Quantum Max Cut on a graph with 7 vertices and 11 edges

On 7 qubits, hᵢⱼ = (1 − SWAPᵢⱼ)/2 projects on a singlet. Bound the top eigenvalue λ of Σ hᵢⱼ over the 11 edges 1–2, 2–3, 2–6, 3–4, 3–6, 4–5, 4–6, 4–7, 5–6, 5–7, 6–7.

Bounds are rounded outwards (lower ones down, upper ones up). Percentages come from the printed bounds, and the share of λ that the matching achieves is rounded down.

Any state's score bounds λ from below. A maximum cut, {1,3,6,7} | {2,4,5}, misses 3–6, 4–5, 6–7, and scores 8/2 as a product state. Singlets on the matching 2–3, 4–7, 5–6 leave 1/4 on the other edges, and score 3 + 8/4 = 5.

From above, a star of d edges has Σh ≤ (d+1)/2, so the positive parts of 2⟨h⟩ − 1 form a fractional matching. Its dual, yᵢ + yⱼ ≥ 1 with y = 1 on {2} and 1/2 on {3…7} (0 elsewhere), gives λ ≤ (11 + 3.5)/2 = 7.25.

Squares of Hermitian operators are nonnegative, and expand by h² = h and {hᵢⱼ, hᵢₖ} = (hᵢⱼ + hᵢₖ − hⱼₖ)/2.
  (7 − 6h₁₂ − 2(h₂₃ + h₂₆))² = 49 − 36h₁₂ − 16(h₂₃ + h₂₆) − 6(h₁₃ + h₁₆) − 2h₃₆, weight 3
  (2 − (h₃₄ + h₄₅ + h₄₆ + h₄₇))² = 4 − 1.5(h₃₄ + h₄₅ + h₄₆ + h₄₇) − 0.5(h₃₅ + h₃₆ + h₃₇ + h₅₆ + h₅₇ + h₆₇), weight 84
  (3 − 2(h₂₃ + h₂₆ + h₃₆))² = 9 − 6(h₂₃ + h₂₆ + h₃₆), weight 13
  (3 − 2(h₅₆ + h₅₇ + h₆₇))² = 9 − 6(h₅₆ + h₅₇ + h₆₇), weight 14
The weighted sum is ≥ 0, with constant 3×49 + 84×4 + 13×9 + 14×9 = 726. Dropping non-edges, each coefficient of −h should reach 126:
  1–2: 3×36 = 108, short by 18
  2–3: 3×16 + 13×6 = 126
  2–6: 3×16 + 13×6 = 126
  3–4: 84×1.5 = 126
  3–6: 3×2 + 84×0.5 + 13×6 = 126
  4–5, 4–7: 84×1.5 = 126
  4–6: 84×1.5 = 126
  5–6, 6–7: 84×0.5 + 14×6 = 126
  5–7: 84×0.5 + 14×6 = 126
Since h ≤ 1, λ ≤ (726 + 18)/126 < 5.9048.

Diagonalization certifies 5.59707 ≤ λ ≤ 5.59708. Measured from the lower end, the stars are 30% off and these squares 5.5%. At level k of a hierarchy, a semidefinite program finds the best sum of squares of degree-k polynomials in Paulis or swaps:
  Pauli level 1 (16 moments): λ ≤ 6.8751, 23% off
  swap level 1 (81 moments): λ ≤ 5.6715, 1.3% off
  Pauli level 2 (81 moments): λ ≤ 5.6160, 0.34% off
  swap level 2 (141 moments, 1 s): λ ≤ 5.59708, <0.001% off

Uncertified ⟨h⟩ at swap level 1 (in brackets, the top eigenstate), for one edge of each symmetry class: 0.87 (0.94) on 1–2, 0.47 (0.41) on 2–3, 0.41 (0.32) on 2–6, 0.72 (0.66) on 3–4, 0.50 (0.55) on 3–6, 0.58 (0.66) on 4–5, 0.08 (0.02) on 4–6, 0.63 (0.69) on 5–6, 0.20 (0.00) on 5–7. The relaxation puts 4.064 on the 10 pairs within {3…7}, where a total spin ≥ 1/2 allows (5 − 1)(5 + 3)/8 = 4. That constraint alone gives 5.6603, closing 15% of the gap.

Total spin 7/2 scores 0. For each lower total spin S, the top eigenvalue, and its bound from swap level 1 with ⟨hS²⟩ = S(S+1)⟨h⟩ imposed:
  S = 5/2, irrep [6,1], dimension 7 − 1 = 6: 3.029; bound 3.030
  S = 3/2, irrep [5,2], dimension 21 − 7 = 14: 4.715; bound 4.768
  S = 1/2, irrep [4,3], dimension 35 − 21 = 14: 5.597; bound 5.643
Only S = 1/2 has a bound reaching λ.

By the printed squares alone, the matching achieves 5/5.9048 ≥ 84.6% of λ.